Order of two Bloch levels at Γ in a tetragonal lattice with space group P4/mbm

A particle in the infinite continuum has H = −∇² + V, with

V = 1.5 C₁ − 1.5 C₂ + 0.4 C₃
C₁ = cos x cos y
C₂ = cos x cos y cos z
C₃ = sin 2x sin y − sin x sin 2y

The coordinates are the phases bᵢ·r of the cell's reciprocal basis, so ∇² = ∂x² + ∂y² + 0.75∂z², with energies in units of ħ²b₁²/2m. Reciprocal vectors G = (h, j, l) have integer entries, and |G|² = h² + j² + 0.75l².

At Bloch vector k = (0, 0, 0), sector A is even under (x, y, z) → (−y + π, −x + π, z), and odd under (−x + π, y + π, z) and (−x + π, y + π, −z). Sector B is even under (−x + π, y + π, z) and (x, y, −z), and odd under (x + π, −y + π, z). Bound their lowest levels, E_A and E_B, and Δ = E_B − E_A.

Bounds are rounded outwards (lower ones down, upper ones up). Percentages, and bounds on Δ for this V, come from the printed numbers.

Term by term V ≥ −(1.5×1 + 1.5×1 + 0.4×2) = −3.8, and subdividing the cell proves V ≥ v = −3.01.

Sector A has symmetrized waves of kinetic energy 1, 1.75, 2, …, of which twelve are needed.

function | kinetic energy t | mean square
f₁ = cos x − cos y | 1 | 1
f₂ = cos x cos z − cos y cos z | 1.75 | 1/2
f₃ = sin x sin y | 2 | 1/4
f₄ = sin x sin y cos z | 2.75 | 1/8
f₅ = cos x cos 2z − cos y cos 2z | 4 | 1/2
f₆ = cos 2x cos y − cos x cos 2y | 5 | 1/2
f₇ = cos 2x cos y cos z − cos x cos 2y cos z | 5.75 | 1/4
f₈ = sin 2x sin 2y | 8 | 1/4
f₉ = cos 2x cos y cos 2z − cos x cos 2y cos 2z | 8 | 1/4
f₁₀ = sin 2x sin 2y cos z | 8.75 | 1/8
f₁₁ = sin 3x sin y + sin x sin 3y | 10 | 1/2
f₁₂ = sin 3x sin y cos z + sin x sin 3y cos z | 10.75 | 1/4

C₁f₁ = −(1/2) f₁ + (1/2) f₆
C₂f₁ = −(1/2) f₂ + (1/2) f₇
C₃f₁ = f₃ − f₈ + (1/2) f₁₁
Vf₁ = −0.75 f₁ + 0.75 f₂ + 0.4 f₃ + 0.75 f₆ − 0.75 f₇ − 0.4 f₈ + 0.2 f₁₁
C₁f₂ = −(1/2) f₂ + (1/2) f₇
C₂f₂ = −(1/4) f₁ − (1/4) f₅ + (1/4) f₆ + (1/4) f₉
C₃f₂ = f₄ − f₁₀ + (1/2) f₁₂
Vf₂ = 0.375 f₁ − 0.75 f₂ + 0.4 f₄ + 0.375 f₅ − 0.375 f₆ + 0.75 f₇ − 0.375 f₉ − 0.4 f₁₀ + 0.2 f₁₂

So f₁ has energy θ = 1 − 0.75 = 0.25, and squared couplings (after normalization) w₂ = 0.75²/2 = 0.28125, w₃ = 0.4²/4 = 0.04, w₆ = 0.75²/2 = 0.28125, w₇ = 0.75²/4 = 0.140625, w₈ = 0.4²/4 = 0.04 and w₁₁ = 0.2²/2 = 0.02. Orthogonal to f₁ and f₂, H ≥ t + v ≥ 2 − 3.01 = −1.01. So E = −1.06 is a lower bound if the Schur complement of H − E on f₁ and f₂ is nonnegative. Each other function lowers that by at most the product of its couplings over t + v − E, which leaves [[a, b], [b, c]], with
a = 1.31 − 0.04/0.05 − 0.28125/3.05 − 0.140625/3.8 − 0.04/6.05 − 0.02/8.05 ≥ 0.371
c = 1.03 − 0.02/0.8 − 0.0703125/2.05 − 0.0703125/3.05 − 0.140625/3.8 − (9/256)/6.05 − 0.02/6.8 − 0.01/8.8 ≥ 0.9
|b| = |0.375 + 0.140625/3.05 + 0.140625/3.8| ≤ 0.459
As a > 0 and ac ≥ b², E_A ≥ −1.06. From above, f₁ + u f₂ has energy (0.25 + 0.75 u + 0.5 u²)/(1 + 0.5 u²), and u = −0.73 gives E_A ≤ −0.02.

Sector B starts at t = 1, 1.75, 2, …, of which 17 are needed.

function | t | mean square
g₁ = sin x | 1 | 1/2
g₂ = sin x cos z | 1.75 | 1/4
g₃ = cos x sin y | 2 | 1/4
g₄ = sin 2y | 4 | 1/2
g₅ = sin 2x cos y | 5 | 1/4
g₆ = sin x cos 2y | 5 | 1/4
g₇ = sin 2x cos y cos z | 5.75 | 1/8
g₈ = sin x cos 2y cos z | 5.75 | 1/8
g₉ = cos 2x sin 2y | 8 | 1/4
g₁₀ = sin 3x | 9 | 1/2
g₁₁ = sin 3x cos z | 9.75 | 1/4
g₁₂ = cos 3x sin y | 10 | 1/4
g₁₃ = cos x sin 3y | 10 | 1/4
g₁₄ = sin 3x cos 2y | 13 | 1/4
g₁₅ = sin 3x cos 2y cos z | 13.75 | 1/8
g₁₆ = cos 3x sin 3y | 18 | 1/4
g₁₇ = cos 4x sin 2y | 20 | 1/4

C₁g₁ = (1/2) g₅
C₂g₁ = (1/2) g₇
C₃g₁ = (1/2) g₃ − (1/2) g₄ + (1/2) g₉ − (1/2) g₁₂
Vg₁ = 0.2 g₃ − 0.2 g₄ + 0.75 g₅ − 0.75 g₇ + 0.2 g₉ − 0.2 g₁₂
C₁g₅ = (1/4) g₁ + (1/4) g₆ + (1/4) g₁₀ + (1/4) g₁₄
C₂g₅ = (1/4) g₂ + (1/4) g₈ + (1/4) g₁₁ + (1/4) g₁₅
C₃g₅ = −(1/4) g₃ + (1/4) g₄ + (1/4) g₁₂ − (1/4) g₁₃ + (1/4) g₁₆ − (1/4) g₁₇
Vg₅ = 0.375 g₁ − 0.375 g₂ − 0.1 g₃ + 0.1 g₄ + 0.375 g₆ − 0.375 g₈ + 0.375 g₁₀ − 0.375 g₁₁ + 0.1 g₁₂ − 0.1 g₁₃ + 0.375 g₁₄ − 0.375 g₁₅ + 0.1 g₁₆ − 0.1 g₁₇

Here θ = 1, and w₃ = 0.2²/2 = 0.02, w₄ = 0.2² = 0.04, w₅ = 0.75²/2 = 0.28125, w₇ = 0.75²/4 = 0.140625, w₉ = 0.2²/2 = 0.02 and w₁₂ = 0.2²/2 = 0.02. Keeping g₁ and g₅, with E = −1.29 below 1.75 − 3.01:
a = 2.29 − 0.02/0.28 − 0.04/2.28 − 0.140625/4.03 − 0.02/6.28 − 0.02/8.28 ≥ 2.16
c = 3.145 − 0.0703125/0.03 − 0.005/0.28 − 0.01/2.28 − 0.0703125/3.28 − (9/256)/4.03 − 0.140625/7.28 − 0.0703125/8.03 − 0.01/8.28 − 0.0703125/11.28 − (9/256)/12.03 − 0.005/16.28 − 0.005/18.28 ≥ 0.709
|b| = |0.375 + 0.01/0.28 + 0.02/2.28 + 0.01/8.28| ≤ 0.421
As a > 0 and ac ≥ b², E_B ≥ −1.29. From above, g₁ + u g₅ has energy (1 + 0.75 u + 2.5 u²)/(1 + 0.5 u²), and u = −0.18 gives E_B ≤ 0.94.

So far −1.27 ≤ Δ ≤ 2, which leaves the order open. Now let P project on a sector's n functions of least kinetic energy, listed above or not. Ritz's upper bound ignores the rest. Schur's lower bound keeps the couplings to them, but lowers V to −3.01 among them. Aronszajn's lowers W = V + 3.01 ≥ 0 to WP(PWP)⁻¹PW, and also bounds the second level, which Temple's inequality needs.

sector | n | Ritz (upper) | Schur | Aronszajn | Temple | (upper − best lower)/splitting | time
A | 1 | 0.25 | −1.45 | −1.32 | no bound | 150% | 5 ms
A | 3 | −0.04 | −0.43 | −0.37 | no bound | 31% | 5 ms
A | 7 | −0.13 | −0.29 | −0.27 | −0.54 | 13% | 8 ms
A | 16 | −0.2208 | −0.2240 | −0.2239 | −0.2432 | 0.30% | 5 ms
A | 36 | −0.223275 | −0.223346 | −0.223344 | −0.224211 | 0.0066% | 8 ms
A | 81 | −0.22333632 | −0.22333637 | −0.22333637 | −0.22333718 | 4.8×10⁻⁶% | 19 ms
B | 1 | 1.00 | −1.27 | −1.27 | no bound | 216% | 4 ms
B | 3 | 0.99 | −0.28 | −0.27 | no bound | 120% | 6 ms
B | 7 | 0.96 | 0.59 | 0.64 | 0.01 | 30% | 4 ms
B | 17 | 0.836 | 0.822 | 0.823 | 0.730 | 1.2% | 8 ms
B | 38 | 0.82697 | 0.82675 | 0.82676 | 0.82311 | 0.020% | 11 ms
B | 85 | 0.8267908 | 0.8267887 | 0.8267887 | 0.8267286 | 0.00020% | 25 ms

Hence 1.05012502 ≤ Δ ≤ 1.05012717, and A is lower. Among all the levels at this k (uncertified), E_A is band 2 and E_B is shared by bands 6 and 7.

First-order perturbation theory gives Δ = 0.75. Second order gives 0.25 − 0.28125/0.75 − 0.04/1 − 0.28125/4 − 0.140625/4.75 − 0.04/7 − 0.02/9 ≈ −0.2729 for A, which is provably too low, by about 4.7% of |Δ|. For B it gives 1 − 0.02/1 − 0.04/3 − 0.28125/4 − 0.140625/4.75 − 0.02/7 − 0.02/9 ≈ 0.8617, which is provably too high, by about 3.3% of |Δ|.

With λV in place of V, the two unrounded second-order sums predict Δ ≈ 0.75 λ + 0.38452 λ².

λ | predicted | certified Δ
−1 | −0.365 | [−0.509, −0.508]
0.25 | 0.212 | [0.211, 0.212]
0.5 | 0.471 | [0.468, 0.469]
1 | 1.13 | [1.05, 1.06]
2 | 3.04 | [2.05, 2.06]
4 | 9.15 | [3.20, 3.21]